Certified bond orders and charges of a seven-site cluster with 13 bonds in the attractive Hubbard model

The seven sites have one orbital each, and the 13 bonds are 1–2–…–7, 1–7, 2–7, 3–5, 3–6, 4–6, 4–7 and 5–7. The Hamiltonian is H = −t Σ hᵢⱼ + U Σ nᵢ↑nᵢ↓, where hᵢⱼ = Σσ (c†ᵢσ cⱼσ + h.c.) hops along a bond. Here t = 1 and U = −2, so energies are in units of t.

Consider the lowest state of this finite lattice model with four electrons and total spin S = Sᶻ = 0, or the equal mixture if there are several. We bound its expectation values of 12 local operators X, such as h₁₂, n₁, n₃↑n₃↓ and S₁·S₂. A bond's order is ⟨hᵢⱼ⟩/2.

Bounds are rounded outwards (lower ones down, upper ones up). Ratios and percentages come from the printed numbers.

The one-electron levels are −3.933, −1.387, −0.137, 1 (twice), 1.175 and 2.282, so four free electrons close a shell below a gap of 1.250. Site by site, the frontier orbitals are (0.62, 0.56, −0.15, −0.25, −0.25, −0.25, 0.30) at −1.387 and (0.16, −0.46, −0.70, 0.12, 0.12, 0.12, 0.48) at −0.137. A Lanczos vector of spin 0 over 441 determinants shows that the lowest singlet has ⟨H⟩ ≤ −12.1346, against −11.8794 for the best determinant found, a correlation energy of 0.2552. So that singlet's ⟨X⟩ lies between the least and greatest values over all moments that obey its ceiling on ⟨H⟩, make ⟨A†B⟩ a positive semidefinite matrix, and have ⟨A†Z⟩ = 0 for Z = Σnᵢ − 4 and the total Sᶻ and S⁺. They are also invariant under spin rotations and the six permutations of the sites that preserve H. A and B run over 1, cᵢσ, nᵢ, nᵢ↑nᵢ↓, cᵢ↑cᵢ↓ and the spins Sᵢ and the families below, together with adjoints, spin-rotated images and i ↔ j.

level | added | moments | ⟨H⟩ ≥ | room under the ceiling | room/correlation energy | seconds for all X
1 | nᵢ↓cᵢ↑ on the 7 sites | 118 | −12.2640 | 0.1294 | 51% | 1.0
2 | c†ⱼ↓cᵢ↑cᵢ↓ on the 13 bonds; nᵢcⱼ↑ on the 13 bonds | 501 | −12.1469 | 0.0123 | 4.8% | 9.8
3 | c†c and cc on all 21 pairs (the D, Q and G conditions); c†ₖ↓cᵢ↑cᵢ↓ on the 8 pairs i, k two bonds apart; nᵢcₖ↑ on the 8 pairs i, k two bonds apart | 806 | −12.1364 | 0.0018 | 0.71% | 46
4 | stationarity conditions, ⟨[H, A†B]⟩ = 0, true of any eigenstate, for A and B of the form cᵢ↑ or nᵢ↓cᵢ↑ | 816 | −12.1363 | 0.0017 | 0.67% | 42

Each end of each interval on ⟨X⟩ has its own verified certificate.

X | free electrons | level 1 | level 2 | level 3 | level 4 | symmetry-averaged trial state
h₁₂ | 1.565 | [0.98, 1.72] | [1.39, 1.61] | [1.4811, 1.5573] | [1.5126, 1.5283] | 1.5220
h₁₇ | 1.055 | [0.52, 1.36] | [0.80, 1.09] | [0.8893, 0.9960] | [0.9371, 0.9484] | 0.9428
h₂₃ | 0.079 | [−0.19, 0.68] | [0.01, 0.28] | [0.0817, 0.1775] | [0.1215, 0.1354] | 0.1279
h₂₇ | 1.122 | [0.53, 1.30] | [0.87, 1.11] | [0.9477, 1.0344] | [0.9874, 0.9952] | 0.9916
h₃₄ | 0.825 | [0.51, 0.97] | [0.700, 0.847] | [0.7484, 0.8043] | [0.7741, 0.7793] | 0.7770
h₁₂ − h₂₃ | 1.486 | [0.52, 1.71] | [1.20, 1.52] | [1.3347, 1.4458] | [1.3804, 1.4033] | 1.3941
n₁ | 0.830 | [0.42, 1.25] | [0.73, 1.01] | [0.8262, 0.9284] | [0.8719, 0.8823] | 0.8774
n₃ | 0.352 | [0.18, 0.71] | [0.269, 0.405] | [0.3027, 0.3532] | [0.3238, 0.3313] | 0.3268
n₁↑n₁↓ | 0.172 | [0.07, 0.49] | [0.202, 0.335] | [0.2416, 0.2920] | [0.2638, 0.2686] | 0.2661
n₃↑n₃↓ | 0.031 | [0.00, 0.25] | [0.025, 0.072] | [0.0342, 0.0505] | [0.0399, 0.0439] | 0.0414
S₁·S₂ | −0.230 | [−0.33, 0.33] | [−0.29, 0.29] | [−0.1708, −0.1475] | [−0.1606, −0.1578] | −0.1594
S₂·S₃ | −0.001 | [−0.27, 0.27] | [−0.24, 0.24] | [−0.0076, 0.0034] | [−0.0059, 0.0021] | −0.0016

Level 1 proves that ⟨h₁₂⟩ > ⟨h₂₃⟩. Level 3 proves that the interaction raises ⟨n₃↑n₃↓⟩ and that the interaction raises ⟨S₁·S₂⟩. Subtracting level 4's intervals of h₁₂ and h₂₃ would give [1.3772, 1.4068], 1.29 times as wide as bounding the difference itself. Stationarity narrows the intervals by 27% for S₂·S₃ up to 91% for h₂₇.

A worse trial state raises the ceiling. At level 3 the interval for h₂₃ then grows like this:

ceiling raised by | room | interval | width/√room
0 | 0.0018 | [0.0817, 0.1775] | 2.3
0.002 | 0.0038 | [0.0600, 0.2000] | 2.3
0.005 | 0.0068 | [0.0367, 0.2245] | 2.3
0.03 | 0.0318 | [−0.0686, 0.3399] | 2.3

From the first row to the third, the width goes as the room to the power 0.51, near the ½ expected if the least energy at fixed ⟨X⟩ is quadratic in ⟨X⟩.